The saturation field of the Hubbard model on the martini lattice

Spin-½ electrons move on an infinite two-dimensional lattice with sites A, B, C and D in each cell. Each cell's bonds, with the far end's cell offset in brackets, are of two types:
  α (spokes): A–B, C–A(1,0), D–A(0,1), with t = 1
  β (triangles): B–C, B–D, C–D, with t = 1.5
Each site has three bonds.

  H = −Σ_bonds t T_ij + Σ_sites U d_i,

with T_ij = Σ_σ (c†_iσ c_jσ + h.c.), n_i = n_i↑ + n_i↓ and d_i = n_i↑ n_i↓. Here U = 4. There is n = 1 electron per site. A field adds −ω times the total Sᶻ. What is the least ω = ω_c at which the state with all spins up is a ground state?

Bounds are rounded outwards (lower ones down, upper ones up), and Lanczos's values of Δ up; a tiny safety margin can shift even round values. Percentages come from the printed bounds.

A lower bound on ω_c. The polarized state cannot hop, and is an eigenstate of H with energy 0 per site. If one flipped spin changes H by Δ, a dilute gas of them wins for ω < −Δ. Apply S⁻_A − S⁻_B − S⁻_C + 2 S⁻_D, summed over the cells R with phase exp(ik·R) at k = (0, π). Lanczos's recursion from this state has the diagonal elements 0, 4, 28308/7123, ≈4.0162, ≈4.1180 and squared couplings 115/7, 7123/644, ≈7.7975, ≈14.020. Numbers marked ≈ are rounded from exact fractions, which the later steps use. Two vectors give Δ = 2 − √(4 + 115/7) ≤ −2.5197, and further ones −3.0204, −3.1162 and −3.1590.
A larger basis has every configuration, up to translation, that H reaches in a few steps from a flip within one site. With 160 of them, the lowest Δ is about −2.963 at k = (0, 0), −3.086 at (0, π/2), −3.176 at (0, π), −3.111 at (π/3, −π/3), −3.197 at (2π/3, −2π/3), −3.134 at (2π/3, 2π/3) and −3.177 at (π, π/2). At k = (2π/3, −2π/3) the proved bounds are:
steps | configurations | ω_c is at least
1 | 16 | 2.7717
2 | 34 | 3.0774
3 | 64 | 3.1569
4 | 112 | 3.1906
6 | 226 | 3.1989
9 | 484 | 3.1998
Going on to 838 configurations adds nothing at this precision.
The flip can also fall apart. A hole at k = (2π/3, −2π/3) changes H by at most −2.6374, and a distant down electron at k = (0, 0) by at most 0.2088, so ω_c ≥ 2.4286, which is no better.

An upper bound. Spread the terms of one cell of H − ωSᶻ − μ Σ n_i over equivalent places in a cluster operator h, or in several (I, II, …). The whole is then a positive sum of symmetric copies of these, so if all spins up is lowest in each, it is an exact ground state. The table has the least ω for which this was proved, with each type of term's total shared equally and with the shares optimized. In equal sharing, each of several clusters counts once for every symmetric copy that it has per cell. The equivalent sites are B ~ C ~ D. Sites are named by position, so B10 is site B of cell (1,0).
row | sites | bonds | equal weights | optimized | excess over 3.1998 | seconds
(a) | B00 C00; A00 B00 | 1β; 1α | 7.220 | 5.811 | 82% | <0.1
(b) | A00 B00 C00 | 1α 1β | 5.568 | 5.380 | 68% | <0.1
(c) | A00 B00 C00 D00 | 1α 3β | 5.294 | 3.947 | 23% | 0.2
(d) | A00 B00 C00 D00 A01 | 2α 3β | 4.208 | 3.793 | 19% | 0.2
(e) | B00 C00 D00 A01 B01 C01 | 2α 4β | 4.849 | 3.731 | 17% | 1
(f) | A00 B00 C00 D00 A01 A10 | 3α 3β | 3.673 | 3.673 | 15% | 0.3
(g) | B00 C00 D00 A01 B01 C01 D01 | 2α 6β | 4.795 | 3.629 | 13% | 2
(h) | A00 B00 C00 D00 A01 B01 A10 | 4α 3β | 4.701 | 3.565 | 11% | 3

Row (a), with sites numbered from 1 as listed, has bonds β 12 in I and α 12 in II. At ω = 5.82 and μ = 1.701, take
  h on I = −4.5 T_12 + 11.71(d_1 + d_2)/2 − 5.257(n_1 + n_2)/2 − 13.093(Sᶻ_1 + Sᶻ_2)/2.
  h on II = −3 T_12 + 4 d_1 + 0.29 d_2 − 1.701 n_1 + 0.154 n_2 − 5.82 Sᶻ_1 − 4.367 Sᶻ_2.
All spins up has −11.8035 and −6.6405. With Sᶻ lower by ½, 1, 3/2, … the lowest levels exceed that by about 1.40, 0.01, 7.95, 13.09 on I; 0.05, 0.01, 5.36, 10.19 on II. So ω_c ≤ 5.82. The table's 5.811 has a separate certificate, not shown, with less rounded coefficients.

Row (b) has bonds α 12, β 23. At ω = 5.38 and μ = 2, take
  h = −3 T_12 − 4.5 T_23 + 4 d_1 + 9.593 d_2 + 2.407 d_3 − 2 n_1 − 4.796 n_2 − 1.204 n_3 − 5.38 Sᶻ_1 − 9.481 Sᶻ_2 − 6.659 Sᶻ_3.
All spins up has −18.76. The levels exceed that by about 1.11, 0.0004, 3.80, 5.48, 15.18, 21.52. So ω_c ≤ 5.38.

Row (e) has bonds α 34 45, β 12 13 23 56. At ω = 3.74 and μ = 1.645, take
  h = −2.047 T_34 − 0.953 T_45 − 1.321 T_12 − 3.085(T_13 + T_23)/2 − 0.094 T_56 + 4 d_4 + 4.394(d_1 + d_2)/2 + 7.099 d_3 + 0.521 d_5 − 0.014 d_6 − 1.645 n_4 − 1.16(n_1 + n_2)/2 − 3.327 n_3 − 0.446 n_5 − 0.002 n_6 − 3.74 Sᶻ_4 − 5.189(Sᶻ_1 + Sᶻ_2)/2 − 4.794 Sᶻ_3 − 1.147 Sᶻ_5 − 0.09 Sᶻ_6.
All spins up has −14.06. The levels exceed that by about 0.002, 0.005, 0.009, 0.01, 0.10, 0.29, 1.01, 2.85, 4.78, 7.06, 12.19, 14.96. So ω_c ≤ 3.74. The table's 3.731 has a separate certificate.

Row (f) has bonds α 12 36 45, β 23 24 34. At ω = 3.68 and μ = 1.557, take
  h = −3(T_12 + T_36 + T_45)/3 − 4.5(T_23 + T_24 + T_34)/3 + 4(d_1 + d_5 + d_6)/3 + 12(d_2 + d_3 + d_4)/3 − 1.557(n_1 + n_5 + n_6)/3 − 4.671(n_2 + n_3 + n_4)/3 − 3.68(Sᶻ_1 + Sᶻ_5 + Sᶻ_6)/3 − 11.04(Sᶻ_2 + Sᶻ_3 + Sᶻ_4)/3.
All spins up has −13.588. The levels exceed that by about 0.35, 0.006, 0.009, 0.47, 0.99, 1.20, 2.66, 3.63, 4.96, 8.10, 11.98, 14.72. So ω_c ≤ 3.68. The table's 3.673 has a separate certificate.

Row (h) is best, and equal weights reach only 3.673. Result: 3.1998 ≤ ω_c ≤ 3.565. So no larger complex can lie more than 0.3652 per flip below the best of the trial states. The upper bound comes from row (h), by a separate certificate that is not shown.